Is the CCSD density matrix that of any state? FClO with Cl–F at 2.1 Å, (12e, 8o)

The model geometry is Cs, with these bond lengths in Å: Cl–O 1.50; Cl–F 1.71. Angle: F–Cl–O 113°. From there Cl–F is set to 2.1 Å, the pieces moving rigidly. H is the Coulomb Hamiltonian of 12 electrons in the 8 natural orbitals of a ¹A′ CASSCF/cc-pVDZ solution, with 11 inner orbitals (9 a′, 2 a″) kept full. This finite model is defined by its integrals in double precision, and its lower bounds say nothing about the continuum.

Orbitals (Cs labels; main atomic weights):
1 (a″): π(Cl–O); Cl 3p 61%, O 2p 37%
2 (a″): π*(Cl–O); O 2p 61%, Cl 3p 37%
3 (a′): mainly s; O 2s 58%, Cl 3s 27%
4 (a′): in-plane π(Cl–O); Cl 3p 65%, O 2p 26%
5 (a′): σ(Cl–O); O 2p 55%, Cl 3p 42%
6 (a′): nonbonding; F 2p 54%, O 2p 41%
7 (a′): σ*(Cl–F); F 2p 38%, O 2p 31%, Cl 3p 29%
8 (a′): σ*(Cl–O); Cl 3p 45%, O 2p 36%

The determinant Φ with occupations |22222200⟩ lies at −633.4717 hartree. E is H's lowest singlet eigenvalue, in millihartree (mEh) from there, and −E will be called the correlation energy. Which positivity conditions do the CCSD moments break, and does that take the CCSD energy below E?

Energy bounds are rounded outwards (lower ones down, upper ones up), and the Hartree–Fock, MP2, CCSD and CCSD(T) energies towards E. The bounds' gaps, and the percentages that follow, come from the printed numbers.

⟨H⟩ is linear in the one- and two-electron density matrices (the moments), so its minimum under conditions that every state obeys is a lower bound, here certified in interval arithmetic. The minimizing moments are called the optimum. With annihilators a, occupations n = a†a and their total N, ⟨B†B⟩ ≥ 0 for any linear combination B of monomials aa (D), a†a† (Q) or a†a (G). For aaa (T1) or a†aa (T2), the three-electron terms cancel in ⟨B†B + BB†⟩ ≥ 0. The moments are spin-invariant, and obey the sum rules ⟨X(N − 12)⟩ = ⟨XS_z⟩ = 0 for X = 1 or a†a.

Full CI (184 ¹A′ functions) gives a state Ψ with the leading weights |22222200⟩ 0.785, |22222020⟩ 0.179, |22211211⟩ 0.012, |22220202⟩ 0.0080, |22211121⟩ 0.0036, |22221111⟩ 0.0036. Ψ proves E ≤ −180.759 and is numerically exact, so a lower bound's gap to that is its own slack. MP2, CCSD (iterated from the CISD amplitudes) and CCSD(T) are floating-point values for the same H, on the restricted Hartree–Fock solution that Φ relaxes to. Its HOMO–LUMO gap is 0.41 hartree. In mEh from Φ, it lies at −17.121, MP2 at −132.193, CCSD at −172.187 and CCSD(T) at −180.488.

The CCSD moments are symmetrized matrix elements between its left (Λ) and right states. They obey the sum rules and give its energy, but since the two states differ, squares need not be positive. Like the optima, they are uncertified. In this selection, n with no arrow counts both spins, and S is an orbital's spin.
rounded mean of | Ψ | CCSD | DQG+T1+T2 | DQG
n₁ | 2.000 | 2.000 | 1.999 | 1.999
n₂ | 1.999 | 1.999 | 1.998 | 1.996
n₃ | 1.998 | 1.998 | 1.998 | 1.997
n₄ | 1.979 | 1.987 | 1.979 | 1.976
n₅ | 1.959 | 1.966 | 1.957 | 1.954
n₆ | 1.627 | 1.660 | 1.627 | 1.628
n₇ | 0.394 | 0.354 | 0.394 | 0.399
n₈ | 0.046 | 0.038 | 0.047 | 0.051
a†₇↑a†₇↓a₆↓a₆↑ | −0.380 | −0.369 | −0.379 | −0.378
a†₈↑a†₈↓a₅↓a₅↑ | −0.100 | −0.102 | −0.102 | −0.104
a†₇↑a†₇↓a₄↓a₄↑ | −0.038 | −0.035 | −0.038 | −0.047
S₅·S₈ | −0.014 | −0.009 | −0.014 | −0.015
S₄·S₇ | −0.009 | −0.007 | −0.009 | −0.008

An eigenvalue is the least value of a condition's mean square over B with coefficients of norm 1. For the CCSD moments:
condition | eigenvalue | its operator B
D | −0.00010 | 0.98 a₈↓a₈↑ − 0.12 a₇↓a₇↑ + 0.10 a₅↓a₅↑ + …
Q | −0.00035 | 0.75 a†₆↑a†₆↓ − 0.39 a†₅↑a†₅↓ + 0.33 a†₇↑a†₇↓ − 0.18 a†₄↑a†₆↓ + 0.18 a†₄↓a†₆↑ + …
G | −0.00073 | 0.63 a†₅↑a₈↑ + 0.63 a†₅↓a₈↓ + 0.26 a†₄↑a₇↑ + 0.26 a†₄↓a₇↓ − 0.15 a†₆↑a₇↑ + …
T1 | −0.00064 | 0.58 a₈↑a₇↓a₄↑ + 0.54 a₇↓a₇↑a₅↑ − 0.52 a₈↑a₇↑a₄↓ + 0.24 a₆↓a₆↑a₅↑ − 0.12 a₈↑a₆↓a₆↑ + …
T2 | −0.0018 | 0.44 a†₅↑a₈↑a₄↑ − 0.38 n₇↓a₇↑ + 0.38 a†₅↓a₈↓a₄↑ − 0.37 a†₇↓a₆↓a₆↑ + 0.31 n₆↓a₇↑ + …

CCSD violates Q, for example on orbitals 4 [in-plane π(Cl–O)], 6 [nonbonding] and 7 [σ*(Cl–F)]. Take B₁ = a†₇↑a†₇↓, B₂ = a†₆↑a†₆↓ and B₃ = a†₄↑a†₇↓.
rounded mean of | Ψ | CCSD
B₁†B₁ = (1−n₇↑)(1−n₇↓) = 1 − n₇↑ − n₇↓ + n₇↑n₇↓ | 0.79462 | 0.81611
B₂†B₂ = (1−n₆↑)(1−n₆↓) = 1 − n₆↑ − n₆↓ + n₆↑n₆↓ | 0.18254 | 0.16745
B₃†B₃ = (1−n₄↑)(1−n₇↓) = 1 − n₄↑ − n₇↓ + n₄↑n₇↓ | 0.00636 | 0.00493
B₁†B₂ = a₇↓a₇↑a†₆↑a†₆↓ = a†₆↑a†₆↓a₇↓a₇↑ | −0.38002 | −0.36941
B₁†B₃ = −(1 − n₇↓)a†₄↑a₇↑ | 0.00114 | 0.00284
B₂†B₃ = a₆↓a₆↑a†₄↑a†₇↓ = a†₄↑a†₇↓a₆↓a₆↑ | −0.00261 | 0.00034
For B = 4B₁ + 9B₂ − 3B₃, the last column gives ⟨B†B⟩ = 16×0.81611 + 81×0.16745 + 9×0.00493 − 72×0.36941 − 24×0.00284 − 54×0.00034 = −0.01846, against 0.30904 in Ψ.

CCSD violates T1, for example on orbitals 4 [in-plane π(Cl–O)], 5 [σ(Cl–O)], 6 [nonbonding], 7 [σ*(Cl–F)] and 8 [σ*(Cl–O)]. Take B₁ = a₆↑a₅↑a₄↑ and B₂ = a₈↑a₇↑a₆↑ (braces are anticommutators).
rounded mean of | Ψ | CCSD
{B₁†, B₁} = n₄↑n₅↑n₆↑ + (1−n₄↑)(1−n₅↑)(1−n₆↑) = 1 − n₄↑ − n₅↑ − n₆↑ + n₄↑n₅↑ + n₄↑n₆↑ + n₅↑n₆↑ | 0.78976 | 0.80826
{B₂†, B₂} = n₆↑n₇↑n₈↑ + (1−n₆↑)(1−n₇↑)(1−n₈↑) | 0.00339 | 0.00167
{B₁†, B₂} = [n₆↑ + (1−n₆↑)]a†₄↑a†₅↑a₈↑a₇↑ = a†₄↑a†₅↑a₈↑a₇↑ | 0.04331 | 0.03722
In the last column the cross term's size exceeds the Cauchy–Schwarz limit √(0.80826×0.00167) = 0.03674. For B = B₁ − 20B₂, ⟨B†B + BB†⟩ = 0.80826 + 400×0.00167 − 40×0.03722 = −0.01254, against 0.41336 in Ψ.

CCSD violates T2, for example on orbitals 1 [π(Cl–O)], 4 [in-plane π(Cl–O)], 6 [nonbonding] and 7 [σ*(Cl–F)]. Take B₁ = a†₁↓a₇↓a₇↑, B₂ = a†₁↓a₆↓a₆↑ and B₃ = a†₁↓a₇↑a₄↓.
rounded mean of | Ψ | CCSD
{B₁†, B₁} = (1−n₁↓)n₇↑n₇↓ + n₁↓(1−n₇↑)(1−n₇↓) = n₁↓ − n₁↓n₇↑ − n₁↓n₇↓ + n₇↑n₇↓ | 0.79453 | 0.81596
{B₂†, B₂} = (1−n₁↓)n₆↑n₆↓ + n₁↓(1−n₆↑)(1−n₆↓) | 0.18271 | 0.16764
{B₃†, B₃} = (1−n₁↓)n₄↓n₇↑ + n₁↓(1−n₄↓)(1−n₇↑) | 0.00643 | 0.00495
{B₁†, B₂} = [(1−n₁↓) + n₁↓]a†₇↑a†₇↓a₆↓a₆↑ = a†₇↑a†₇↓a₆↓a₆↑ | −0.38002 | −0.36941
{B₁†, B₃} = −[(1−n₁↓)n₇↑ − n₁↓(1−n₇↑)]a†₇↓a₄↓ = (n₁↓ − n₇↑)a†₇↓a₄↓ | −0.00114 | −0.00285
{B₂†, B₃} = [(1−n₁↓) + n₁↓]a†₆↑a†₆↓a₇↑a₄↓ = a†₆↑a†₆↓a₇↑a₄↓ | 0.00261 | −0.00034
For B = 5B₁ + 11B₂ + 4B₃, the last column gives ⟨B†B + BB†⟩ = 25×0.81596 + 121×0.16764 + 16×0.00495 − 110×0.36941 − 40×0.00285 − 88×0.00034 = −0.01638, against 0.45592 in Ψ.

The lower bounds L are:
conditions | L | gap over −E | seconds
DQ | −383.454 | 112% | 0.2
DQG | −185.781 | 2.8% | 0.4
DQG+T1 | −184.868 | 2.3% | 0.7
DQG+T1+T2 | −181.196 | 0.24% | 5.9
Each comes with an identity ⟨H⟩ − L = a sum of squares, which holds for any moments that obey the sum rules. Split by condition, the certificates found give, in mEh:
certificate | moments | D | Q | G | T1 | T2 | rounding | ⟨H⟩ − L
DQ | Ψ | 17.374 | 185.320 | – | – | – | 0.001 | 202.695
DQ | CCSD | 17.247 | 194.021 | – | – | – | −0.001 | 211.267
DQG | Ψ | 0.133 | 1.606 | 3.282 | – | – | 0.001 | 5.022
DQG | CCSD | 0.080 | 2.403 | 11.112 | – | – | −0.001 | 13.594
DQG+T1 | Ψ | 0.000 | 1.309 | 2.140 | 0.659 | – | 0.001 | 4.109
DQG+T1 | CCSD | 0.000 | 2.305 | 9.399 | 0.977 | – | 0.000 | 12.681
DQG+T1+T2 | Ψ | 0.000 | 0.012 | 0.006 | 0.000 | 0.419 | 0.000 | 0.437
DQG+T1+T2 | CCSD | 0.000 | 0.152 | 0.020 | 0.000 | 8.838 | −0.001 | 9.009

CCSD is at least 8.572 mEh above E (about 4.7% of −E), although no state has its moments. CCSD(T) is at least 0.271 mEh above E (about 0.15% of −E). MP2 is at least 48.566 mEh above E (about 27% of −E).